Three-spin clusters in a Heisenberg magnet on a graph of six sites and nine bonds

Site i has spin sᵢ and spin vector Sᵢ (ħ = 1). Enclose the lowest eigenvalue E₀ of
  (a) H = 4S₁·S₂ + 4S₂·S₃ + S₂·S₄ + S₂·S₅ + 2S₃·S₄ + 2S₃·S₅ + S₄·S₅ + S₄·S₆ + S₅·S₆, with all spins 1/2
  (b) H = 4S₁·S₂ + 2S₂·S₃ + S₂·S₄ + S₂·S₅ + S₃·S₄ + 2S₃·S₅ + 2S₄·S₅ + 4S₄·S₆ + 4S₅·S₆, with all spins 1/2
  (c) H = S₁·S₂ + S₂·S₃ + 2S₂·S₄ + 2S₂·S₅ + 3S₃·S₄ + 3S₃·S₅ + 2S₄·S₅ + 3S₄·S₆ + 3S₅·S₆, with all spins 1/2

Bounds are rounded outwards (lower ones down, upper ones up). Percentages come from the rounded numbers as printed.

(a) Giving each term its own lowest eigenvalue, E₀ ≥ −51/4. On the doublets of three spins ½, the swaps 2Sᵢ·Sⱼ + ½ act as reflections in mirrors 60° apart. So a cluster with couplings u, v, w has the levels −(u + v + w)/4 ± R/2, with R² = u² + v² + w² − uv − uw − vw, and a quartet at (u + v + w)/4. Split H into these parts:
  4S₁·S₂ + 2S₂·S₃ has R² = 16 + 4 − 8 = 12, minimum −3/2 − √3
  S₂·S₃ + S₂·S₄ + S₃·S₄ has R² = 1 + 1 + 1 − 1 − 1 − 1 = 0, minimum −3/4
  S₂·S₃ + S₂·S₅ + S₃·S₅ has R² = 0, minimum −3/4
  S₃·S₄ + S₃·S₅ has R² = 1 + 1 − 1 = 1, minimum −1
  S₄·S₅ + S₄·S₆ + S₅·S₆ has R² = 0, minimum −3/4
The shared terms add up: 2 + 1 + 1 = 4 for S₂·S₃; 1 + 1 = 2 for S₃·S₄, S₃·S₅. So E₀ ≥ −19/4 − √3 ≥ −6.4821.

For an upper bound, take 2a + 2b − c, where a = (1,2)(3,4)(5,6), b = (1,2)(3,5)(4,6), c = (1,4)(2,3)(5,6) are products of singlets (↑↓ − ↓↑)/√2. Between two of them, Sᵢ·Sⱼ is −3/4 or 3/4 times the overlap if their bonds link i to j in an odd or even number of steps, and otherwise 0. So
  ⟨a|H|a⟩ = (3/4)(−4 − 2 − 1) = −21/4
  ⟨a|b⟩ = 1/2, ⟨a|H|b⟩ = (3/8)(−4 − 2 − 2 + 1 − 1 − 1) = −27/8
  ⟨a|c⟩ = −1/2, ⟨a|H|c⟩ = (−3/8)(−4 − 4 + 1 − 2 − 1) = 15/4
  ⟨b|H|b⟩ = (3/4)(−4 − 2 − 1) = −21/4
  ⟨b|c⟩ = −1/4, ⟨b|H|c⟩ = (−3/16)(−4 − 4 + 1 + 1 − 2 − 2 + 1 − 1 − 1) = 33/16
  ⟨c|H|c⟩ = (3/4)(−4 − 1) = −15/4
and ⟨H⟩ = [4·(−21/4) + 8·(−27/8) − 4·(15/4) + 4·(−21/4) − 4·(33/16) − 15/4]/[4 + 8·(1/2) − 4·(−1/2) + 4 − 4·(−1/4) + 1] = −6.

Hence −6.4821 ≤ E₀ ≤ −6, a gap of 8.0% of the trial energy's depth below the spectrum's mean (at 0). Numerically (uncertified) E₀ ≈ −6.0666, so the lower bound has 86% of the slack.

(b) Term by term, E₀ ≥ −63/4. Split H into these parts:
  2S₁·S₂ + (2/3)S₂·S₃ has R² = 4 + 4/9 − 4/3 = 28/9, minimum −2/3 − √7/3
  2S₁·S₂ + (2/3)S₂·S₄ has R² = 28/9, minimum −2/3 − √7/3
  (1/3)S₂·S₃ + (1/3)S₂·S₄ + (1/3)S₃·S₄ has R² = 1/9 + 1/9 + 1/9 − 1/9 − 1/9 − 1/9 = 0, minimum −1/4
  S₂·S₃ + S₂·S₅ + S₃·S₅ has R² = 0, minimum −3/4
  (2/3)S₃·S₄ + (2/3)S₄·S₆ has R² = 4/9 + 4/9 − 4/9 = 4/9, minimum −2/3
  S₃·S₅ + S₅·S₆ has R² = 1, minimum −1
  2S₄·S₅ + (10/3)S₄·S₆ + 3S₅·S₆ has R² = 4 + 100/9 + 9 − 20/3 − 6 − 10 = 13/9, minimum −25/12 − √13/6
Here 2 + 2 = 4 for S₁·S₂; 2/3 + 1/3 + 1 = 2 for S₂·S₃; 2/3 + 1/3 = 1 for S₂·S₄; 1/3 + 2/3 = 1 for S₃·S₄; 1 + 1 = 2 for S₃·S₅; 2/3 + 10/3 = 4 for S₄·S₆; 1 + 3 = 4 for S₅·S₆. So E₀ ≥ −73/12 − 2√7/3 − √13/6 ≥ −8.4481.

For an upper bound, take 2a + 3b, where a = (1,2)(3,4)(5,6), b = (1,2)(3,5)(4,6). So
  ⟨a|H|a⟩ = (3/4)(−4 − 1 − 4) = −27/4
  ⟨a|b⟩ = 1/2, ⟨a|H|b⟩ = (3/8)(−4 − 1 − 2 + 2 − 4 − 4) = −39/8
  ⟨b|H|b⟩ = (3/4)(−4 − 2 − 4) = −15/2
and ⟨H⟩ = [4·(−27/4) + 12·(−39/8) + 9·(−15/2)]/[4 + 12·(1/2) + 9] = −153/19 ≤ −8.0526.

Hence −8.4481 ≤ E₀ ≤ −8.0526, a gap of 4.9% of the trial energy's depth below the spectrum's mean (at 0). Numerically E₀ ≈ −8.0874, so the lower bound has 91% of the slack.

(c) Term by term, E₀ ≥ −15. Split H into these parts:
  (1/2)S₁·S₂ + (1/2)S₂·S₄ has R² = 1/4 + 1/4 − 1/4 = 1/4, minimum −1/2
  (1/2)S₁·S₂ + (1/2)S₂·S₅ has R² = 1/4, minimum −1/2
  (1/2)S₂·S₃ + (1/2)S₂·S₄ + (1/2)S₃·S₄ has R² = 1/4 + 1/4 + 1/4 − 1/4 − 1/4 − 1/4 = 0, minimum −3/8
  (1/2)S₂·S₃ + (1/2)S₂·S₅ + (1/2)S₃·S₅ has R² = 0, minimum −3/8
  S₂·S₄ + S₂·S₅ + S₄·S₅ has R² = 0, minimum −3/4
  (1/2)S₃·S₄ + (1/2)S₃·S₅ has R² = 1/4, minimum −1/2
  2S₃·S₄ + 2S₄·S₆ has R² = 4 + 4 − 4 = 4, minimum −2
  2S₃·S₅ + 2S₅·S₆ has R² = 4, minimum −2
  S₄·S₅ + S₄·S₆ + S₅·S₆ has R² = 0, minimum −3/4
Here 1/2 + 1/2 = 1 for S₁·S₂, S₂·S₃; 1/2 + 1/2 + 1 = 2 for S₂·S₄, S₂·S₅; 1/2 + 1/2 + 2 = 3 for S₃·S₄, S₃·S₅; 1 + 1 = 2 for S₄·S₅; 2 + 1 = 3 for S₄·S₆, S₅·S₆. So E₀ ≥ −31/4 = −7.75.

For an upper bound, take 2a + b − c + d, where a = (1,2)(3,4)(5,6), b = (1,2)(3,5)(4,6), c = (1,6)(2,4)(3,5), d = (1,3)(2,5)(4,6). So
  ⟨a|H|a⟩ = (3/4)(−1 − 3 − 3) = −21/4
  ⟨a|b⟩ = 1/2, ⟨a|H|b⟩ = (3/8)(−1 − 3 − 3 + 2 − 3 − 3) = −33/8
  ⟨a|c⟩ = −1/4, ⟨a|H|c⟩ = (−3/16)(−1 + 1 − 2 − 2 − 3 − 3 + 2 − 3 − 3) = 21/8
  ⟨a|d⟩ = 1/4, ⟨a|H|d⟩ = (3/16)(−1 + 1 − 2 − 2 − 3 − 3 + 2 − 3 − 3) = −21/8
  ⟨b|H|b⟩ = (3/4)(−1 − 3 − 3) = −21/4
  ⟨b|c⟩ = −1/2, ⟨b|H|c⟩ = (−3/8)(−1 − 2 − 3 − 3) = 27/8
  ⟨b|d⟩ = 1/2, ⟨b|H|d⟩ = (3/8)(−1 + 1 − 2 − 3 − 3) = −3
  ⟨c|H|c⟩ = (3/4)(−2 − 3) = −15/4
  ⟨c|d⟩ = −1/4, ⟨c|H|d⟩ = (−3/16)(−1 + 1 − 2 − 2 − 3 − 3 + 2 − 3 − 3) = 21/8
  ⟨d|H|d⟩ = (3/4)(−2 − 3) = −15/4
and ⟨H⟩ = [4·(−21/4) + 4·(−33/8) − 4·(21/8) + 4·(−21/8) − 21/4 − 2·(27/8) + 2·(−3) − 15/4 − 2·(21/8) − 15/4]/[4 + 4·(1/2) − 4·(−1/4) + 4·(1/4) + 1 − 2·(−1/2) + 2·(1/2) + 1 − 2·(−1/4) + 1] = −119/18 ≤ −6.6111.

Hence −7.75 ≤ E₀ ≤ −6.6111, a gap of 17% of the trial energy's depth below the spectrum's mean (at 0). Numerically E₀ ≈ −6.6144, so the lower bound has over 99% of the slack.